Sums of squares for the gap of a 4-state chain with a matrix-product ground state

On an infinite chain with the states |0⟩, |1⟩, |2⟩, |3⟩, Ω has amplitudes ⋯A(s₁)A(s₂)⋯, where
A(0) = [[0,0], [1,0]]
A(1) = [[0,0], [0,1]]
A(2) = [[1,−1], [0,0]]
A(3) = [[1,2], [0,−2]]
In H = Σhᵢ, each h projects 2 adjacent sites on the kernel of their density matrix in Ω. Bound the bulk gap Δ.

All bounds are rounded outwards (lower ones down, upper ones up). The percentage width comes from the printed bounds, as does the percentage after “at least”, which is rounded down.

The entries of A(s₁)A(s₂) give the 2-site states that occur in Ω:
(1,1): −|20⟩ + |22⟩ + |23⟩ + 2|30⟩ + |32⟩ + |33⟩
(1,2): −|21⟩ − |22⟩ + 4|23⟩ + 2|31⟩ − |32⟩ − 2|33⟩
(2,1): |02⟩ + |03⟩ + |10⟩ − 2|30⟩
(2,2): −|02⟩ + 2|03⟩ + |11⟩ − 2|13⟩ − 2|31⟩ + 4|33⟩
They span 4 of 16 dimensions. Products of length 1 span all 2×2 matrices and 2 sites have exactly 4 zero-energy states. So on any longer stretch those differ only by their end indices, and Ω is the infinite chain's only one. The range of h, split into the parts P that it does not mix, is the orthogonal complement, spanned by these vectors:
P₁: |00⟩
P₂: |01⟩
P₃: |12⟩
P₄: |22⟩ − |32⟩; |02⟩ − |10⟩ + |11⟩; |03⟩ − |10⟩ + |13⟩; |20⟩ − |21⟩ + |22⟩; |02⟩ − |10⟩ − |11⟩ − |13⟩; |13⟩ + |20⟩ + |31⟩ + |33⟩; |13⟩ − |20⟩ − |21⟩ − |22⟩ − |31⟩; |03⟩ + |10⟩ + |20⟩ + |30⟩ − |31⟩ − |33⟩; |03⟩ + |10⟩ − |21⟩ − |22⟩ − |23⟩ + |30⟩ + |31⟩

The transfer map E(X) = ΣA(s)XA(s)ᵀ is [[2,1,1,5], [0,−2,0,−4], [0,0,−2,−4], [1,0,0,5]] on X₁₁,X₁₂,X₂₁,X₂₂. From (x + 2)(x − 6)(x² + x − 3) = 0 its top eigenvalue is λ = 6, with left eigenvector L = [[8,1], [1,32]] and right R = [[2,−1], [−1,2]]. The next in modulus is −2.30, so the correlation length is 1.04.

One site has density matrix [[64,−32,3,64], [−32,64,−3,−125], [3,−3,48,−18], [64,−125,−18,292]]/468. A single mode Σₓe^(ikx)(Oₓ − ⟨O⟩)Ω is orthogonal to Ω, so Δ is at most its energy f/S, where f and S are the Fourier sums over all x of ⟨O₀†HOₓ⟩ and of the connected Cₓ = ⟨O₀†Oₓ⟩. Cₓ and S come from unrounded values. The 9 best distinct bounds from the |s⟩⟨t|, with k the best multiple of π/2 or π/3 for each O:
O | ⟨O⟩ | C₀, C₁, C₂ | f | k | S | Δ ≤
|0⟩⟨1| | −8/117 | 0.132, −64/13689, 40/13689 | 0.146 + 0.0554 cos k | π | 0.150 | 0.604
|0⟩⟨3| | 16/117 | 0.605, −0.0187, 0.0113 | 0.742 + 0.235 cos k | π | 0.677 | 0.749
|2⟩⟨0| | 1/156 | 0.137, −3/2704, 1/2028 | 0.175 + 0.0309 cos k | π | 91/648 | 1.03
|2⟩⟨1| | −1/156 | 0.137, −1/24336, −1/24336 | 0.1621 + 0.02391 cos k | π | 16/117 | 1.02
|2⟩⟨2| | 4/39 | 140/1521, 10/1521, −1/507 | 0.0891 + 0.00220 cos k | 0 | 4/39 | 0.891
|2⟩⟨3| | −1/26 | 0.622, −55/2028, 0.00671 | 0.710 + 0.0504 cos k | π | 245/351 | 0.945
|3⟩⟨0| | 16/117 | 0.118, −0.0187, 0.0113 | 0.1326 + 0.005315 cos k | π | 0.1898 | 0.671
|3⟩⟨1| | −125/468 | 0.0654, 0.0170, 0.00321 | 0.0806 + 0.0226 cos k | 0 | 0.108 | 0.956
|3⟩⟨2| | −1/26 | 205/2028, −55/2028, 0.00671 | 0.1047 − 0.01902 cos k | π | 62/351 | 0.701
Optimizing a plane wave of one tensor B that replaces the A's on 1, 2, 3, 4 sites (12, 48, 192, 768 parameters, 4 s) gives Δ ≤ 0.2655, 0.2608, 0.2606, 0.2606 at k = π.

Lower bounds. Let εₘ be the least nonzero level of m consecutive terms with open ends. Terms more than 1 apart commute, so their products are ≥ 0, and ‖h‖ ≤ 1. Squaring the block and adding its translates, as Knabe did, then gives Δ ≥ (mεₘ − 1)/(m − 1). Gosset and Mozgunov's weights j(m + 1 − j) on the terms give (25/18)(ε₃ − 3/10) at m = 3. More flexibly, a semidefinite program makes Σᵢⱼhᵢhⱼ/(m − |i − j|) − γΣhᵢ/m + Y⊗1 − 1⊗Y ≥ 0 on the block, where Y acts on the excited states of m − 1 terms, within each class of strings that they connect. Over all translates Y cancels and only distant products are missing, so H² ≥ γH and Δ ≥ γ.
m | largest matrix | εₘ ≥ | Knabe | Gosset–Mozgunov | unknowns in Y | γ | seconds
2 | 61 | 0.3789 | none | none | 48 | 0.142 | 0.07
3 | 253 | 0.3446 | 0.0169 | 0.0619 | 1656 | 0.2555 | 4

What mattered at m = 3. Each version of that inequality is limited by a worst block state (uncertified), whose products at distance 0, 1, … add up to about the best γ, in units of its energy. With Y = 0 it has 30, 51, 19% of its energy on successive terms, whereas Y forces equal shares.
version | % of its energy in the leading parts of h | products by distance | γ
Y = 0 | P₄: 89, P₃: 6, P₁: 3, P₂: 2 | 1.0000, −0.9846, 0.0162 | 0.0315
no products beyond distance 1 | P₄: 87, P₃: 11, P₁: 1, P₂: 1 | 1.000, −0.818 | 0.182
full | P₄: 82, P₃: 9, P₁: 5, P₂: 4 | 1.000, −0.761, 0.017 | 0.2555
The best trial state puts 5, 5, 9, 81% of its energy in P₁, P₂, P₃, P₄.

So 0.2555 ≤ Δ ≤ 0.2606, a width of 2.0% of the upper bound. The level ε₃ exceeds Δ by at least 32%. A ring of 7 sites has gap 0.311 (uncertified), but these bounds are for the infinite chain.